A trapped electron with 46 nuclei, in a field

An electron spin 1/2 has H = 1000 Sᶻ + Σ A S·I (model values, MHz) with 6 × ¹⁹F (I = 1/2, A = 50), 8 × ²³Na (I = 3/2, A = 24), 8 × ¹⁹F (I = 1/2, A = 12) and 24 × ³⁹K (I = 3/2, A = 5). Bound the lowest energy E at M = Sᶻ + Σ Iᶻ = −77/2, 1/2 and 33/2.

Bounds are rounded outwards (lower ones down, upper ones up), and the pieces' minima and the coefficients in Hψ/ψ are rounded down. Gains and percentages come from the printed bounds.

A star of bonds has no sign problem, so by Perron–Frobenius each group's total spin K is maximal in the lowest state, K = (3, 12, 4, 36). Give each a piece A S·K + βSᶻ − μm, with m = Sᶻ + Kᶻ. These sum to H − μM if Σβ = 1000 + 3μ, and then E ≥ μM + the sum of their minima. Their lower Breit–Rabi levels are −A/4 − μm − ½√(A²(K+½)² + 2Aβm + β²), or AK/2 ± β/2 − μm in the stretched states m = ±(K+½). With μ = 0, β = (501, 326, 133, 40) gives E ≥ −331.435 − 312.688 − 92.131 − 112.050 = −848.304 at every M.

Barta's bound is E ≥ min Hψ/ψ for any ψ > 0, with the off-diagonal elements made negative. View a group as 2K qubits with n up, and take ψ = Π zⁿ. To the diagonal energy, flip-flops add −Σ|A|z(2K − n)/2 with the electron up, and −Σ|A|n/(2z) with it down.

M = −77/2. The basis state Sᶻ = −1/2, Kᶻ = (3, −1, −4, −36) gives E ≤ −(1000 + 50×3 − 24×1 − 12×4 − 5×36)/2 = −449. With μ = −11.3 the minima are:
  A = 50, β = 118, at m = 5/2: −12.5 + 28.25 − ½√(175² + 29500 + 118²) ≥ −120.310
  A = 24, β = 537.1, at m = −5/2: −6 − 28.25 − ½√(300² − 64452 + 537.1²) ≥ −314.440
  A = 12, β = 91, at m = −7/2: −3 − 39.55 − ½√(54² − 7644 + 91²) ≥ −72.354
  A = 5, β = 220, at m = −73/2 (stretched): 90 − 110 − 412.45 ≥ −432.450
So E ≥ −120.310 − 314.440 − 72.354 − 432.450 + 435.05 = −504.504. With z = (2.26, 1.5, 0.428, 0.143), Hψ/ψ is at least:
  electron up, Σn = 16: −650.284 + 81.5n₁ + 30n₂ + 8.568n₃ + 2.857n₄, least at (0, 0, 0, 16): −604.572
  electron down, Σn = 17: −167 − 36.062n₁ − 20n₂ − 20.019n₃ − 19.983n₄, least at (6, 3, 8, 0): −603.524
So E ≥ −604.572 by Barta. Diagonalizing 1323 states certifies [−490.855, −490.854], with ⟨Kᶻ⟩ ≈ (2.14, −0.87, −3.63, −35.71).

M = 1/2. The basis state Sᶻ = −1/2, Kᶻ = (3, 12, 4, −18) gives E ≤ −(1000 + 50×3 + 24×12 + 12×4 − 5×18)/2 = −698. With μ = −2.8 the minima are:
  A = 50, β = 254.6, at m = 5/2: −12.5 + 7 − ½√(175² + 63650 + 254.6²) ≥ −204.935
  A = 24, β = 89, at m = 23/2: −6 + 32.2 − ½√(300² + 49128 + 89²) ≥ −165.535
  A = 12, β = 64, at m = 7/2: −3 + 9.8 − ½√(54² + 5376 + 64²) ≥ −48.851
  A = 5, β = 584, at m = −35/2: −1.25 − 49 − ½√(182.5² − 102200 + 584²) ≥ −311.096
So E ≥ −204.935 − 165.535 − 48.851 − 311.096 − 1.4 = −731.817. With z = (2.3, 2.3, 2.3, 2.4), Hψ/ψ is at least:
  electron up, Σn = 55: −1382.8 + 82.5n₁ + 39.6n₂ + 19.8n₃ + 8.5n₄, least at (0, 0, 0, 55): −915.3
  electron down, Σn = 56: −167 − 35.87n₁ − 17.218n₂ − 8.609n₃ − 3.542n₄, least at (6, 24, 8, 18): −928.08
So E ≥ −928.08 by Barta. Diagonalizing 3150 states certifies [−711.43, −711.42], with ⟨Kᶻ⟩ ≈ (2.92, 11.59, 3.73, −17.26).

M = 33/2. The basis state Sᶻ = −1/2, Kᶻ = (3, 12, 4, −2) gives E ≤ −(1000 + 50×3 + 24×12 + 12×4 − 5×2)/2 = −738. With μ = −2.4 the minima are:
  A = 50, β = 260.8, at m = 5/2: −12.5 + 6 − ½√(175² + 65200 + 260.8²) ≥ −208.887
  A = 24, β = 91, at m = 23/2: −6 + 27.6 − ½√(300² + 50232 + 91²) ≥ −171.087
  A = 12, β = 64, at m = 7/2: −3 + 8.4 − ½√(54² + 5376 + 64²) ≥ −50.251
  A = 5, β = 577, at m = −1/2: −1.25 − 1.2 − ½√(182.5² − 2885 + 577²) ≥ −303.843
So E ≥ −208.887 − 171.087 − 50.251 − 303.843 − 39.6 = −773.668. With z = (2.55, 2.55, 2.96, 8.5), Hψ/ψ is at least:
  electron up, Σn = 71: −2621.98 + 88.75n₁ + 42.6n₂ + 23.76n₃ + 23.75n₄, least at (0, 0, 0, 71): −935.73
  electron down, Σn = 72: −167 − 34.804n₁ − 16.706n₂ − 8.028n₃ − 2.795n₄, least at (6, 24, 8, 34): −936.022
So E ≥ −936.022 by Barta. Diagonalizing 3150 states certifies [−752.52, −752.51], with ⟨Kᶻ⟩ ≈ (2.92, 11.61, 3.77, −1.31).

Each bound's distance from the upper end of E's enclosure, relative to that end's gain below the basis state. The last two bounds optimize a log ψ that is quadratic in the n's:
M | gain | pieces | Barta | quadratic, lower | quadratic, upper
−77/2 | 41.854 | 33% | 272% | −495.13 (10%) | −490.815 (0.093%)
1/2 | 13.42 | 152% | 1614% | −728.96 (131%) | −711.25 (1.3%)
33/2 | 14.51 | 146% | 1265% | −768.80 (112%) | −752.38 (0.90%)